The kinetic energy of phosphinine from density matrices under an energy cap

Phosphinine, C₅H₅P, is the planar ring P–CH–CH–CH–CH–CH, numbered 1 to 6 in that order. The ring atoms lie on a circle in the yz plane, with z pointing from its centre to P1 and numbers increasing from +z towards +y, and outside bonds are radial. Its bonds, and their symmetric copies, are P1–C2 = 1.74, C2–C3 = 1.40, C3–C4 = 1.40 and C–H = 1.09 Å. Ĥ is the Coulomb Hamiltonian of 6 π electrons (44 more are frozen) in 6 orbitals: π₁² π₂² π₃² of Hartree–Fock (RHF) in cc-pVDZ, and the 3 virtual π combinations closest to the STO-3G space. Its rounded integrals define a finite-basis problem, not the continuum one. Energies are in mEh, with totals counted from E(RHF) = −532.973 Eh. The Fock levels are π₁ −491 (23% on C4), π₂ −358 (27% each on C2 and C6), π₃ −318 (39% on P1), π₄ 169 (44% on P1), π₅ 222 (27% each on C3 and C5) and π₆ 414 (26% on C4). Percentages are uncertified weights of orbitals on atoms and, below, of vectors in excitations i → a of the RHF determinant (only the largest are listed).

ψ is the lowest of 95 ¹A₁ states (in C₂v), and A is the kinetic energy, ½Σp² over the 6 active electrons (in Eh). Operators are projected on these states. Enclose ⟨A⟩ in ψ by semidefinite programs over the 204 elements of the one- and two-electron density matrices, given the electron number N, the spin S and an upper bound U on the energy. Bounds are rounded outwards. Widths are taken from the printed bounds; other table entries, intermediate steps and diagnostics use unrounded values.

The one-electron matrix of A has the rounded eigenvalues 0.891, 0.994, 1.084, 1.992, 2.135, 2.403. Filling the unrounded ones from either end with 3 pairs gives A₋ = 5.93 ≤ A ≤ A₊ = 13.07. Shell by shell, RHF gives 2×0.895 (π₁) + 2×0.994 (π₂) + 2×1.109 (π₃) ≈ 6.00. Every state has ⟨O†O⟩ ≥ 0 for O ~ aa (D), a†a† (Q) and a†a (G), and ⟨O†O + OO†⟩ ≥ 0 for aaa (T1) and a†aa (T2). For O ~ a†a that keep its spin and spatial symmetry, the eigenstate ψ also obeys 7 Brillouin equations ⟨[Ĥ, O]⟩ = 0 (B) and, being the lowest, stability, ⟨[O†, [Ĥ, O]]⟩ ≥ 0 (St). So ⟨A⟩ lies between the extremes of A over all density matrices that pass these tests and have ⟨Ĥ⟩ ≤ U; no gap is needed. With U = −63.41, from full CI, verified dual solutions give these intervals, whose widths are in units of 0.215, the distance from RHF's 5.998 to the uncertified true 6.213:
conditions | largest block | seconds | energy ≥ | ⟨A⟩ | width
D and occupations ≤ 2 | 13 | 0.13 | −977 | [5.93, 10.45] | 21
DQ | 13 | 0.16 | −304 | [5.97, 9.86] | 18
DQG | 20 | 0.33 | −75 | [6.07, 6.48] | 1.9
DQG + B | 20 | 0.34 | −75 | [6.09, 6.47] | 1.8
DQG + T1 + T2 | 112 | 4.9 | −63.76 | [6.182, 6.254] | 0.33
DQG + T1 + T2 + B | 112 | 5.2 | −63.76 | [6.184, 6.251] | 0.31

B removes 7.3% of the DQG width. It cannot raise the energy bound, since the relaxed set is closed under orbital rotations. T1 and T2 take the distance from that bound to U from 11.59 to 0.35, for which a square-root law predicts a width of 0.41×√(0.35/11.59) ≈ 0.071; it is 0.072. Keeping occupations between 0 and 2, DQG + B gives [6.07, 6.52] without D, [6.08, 6.50] without Q and [6.01, 9.86] without G.

On states of this N and S, with the squares O†O sorted by O's spin, the DQG certificates read, with rounded multipliers, A − 6.07 ⪰ 0.00645(U − Ĥ) + squares, whose mean in ψ includes 47% from triplet G, 27% from singlet G and 9.6% from singlet D; and 6.48 − A ⪰ 0.0121(U − Ĥ) + squares, whose mean in ψ includes 33% from singlet G, 28% from triplet G and 19% from singlet D. DQG's extreme one-electron density matrices (uncertified) differ most in:
element | of A | at the minimum | in ψ | at the maximum
π₄ | 2.164 | 0.040 | 0.085 | 0.186
π₃ | 1.109 | 1.959 | 1.917 | 1.819
π₃–π₄ | 0.157 | −0.079 | 0.007 | 0.060
π₂ | 0.994 | 1.964 | 1.925 | 1.849
The minimum has |⟨[Ĥ, O]⟩| = 67 for the rotation of π₃ into π₄, and a violated doublet T2 condition, led by a†(π₂) a(π₁) a(π₅). The maximum has |⟨[Ĥ, O]⟩| = 53 for the rotation of π₃ into π₄, and a violated doublet T2 condition, led by a†(π₄) a(π₆) a(π₂).

Looser caps give these intervals, beside the extremes over genuine states under the same cap:
cap U | all ¹A₁ states (uncertified) | DQG | DQG + B | DQG + B + St
none | – | [5.93, 13.07] | [5.99, 12.91] | [5.99, 9.90]
0 (RHF) | [5.94, 6.88] | [5.94, 6.97] | [5.99, 6.96] | [5.99, 6.96]
−59.5 (CISD) | [6.11, 6.34] | [6.05, 6.52] | [6.07, 6.51] | [6.07, 6.51]
−63.41 (full CI) | [6.2084, 6.2183] | [6.07, 6.48] | [6.09, 6.47] | [6.09, 6.47]

With no cap, B and St leave 55% of DQG's interval, and B alone 97%. The RHF value, 5.9979, is first excluded by DQG, and DQG + T1 + T2 + B proves that correlation in this space raises ⟨A⟩ by 0.186 to 0.254 Eh.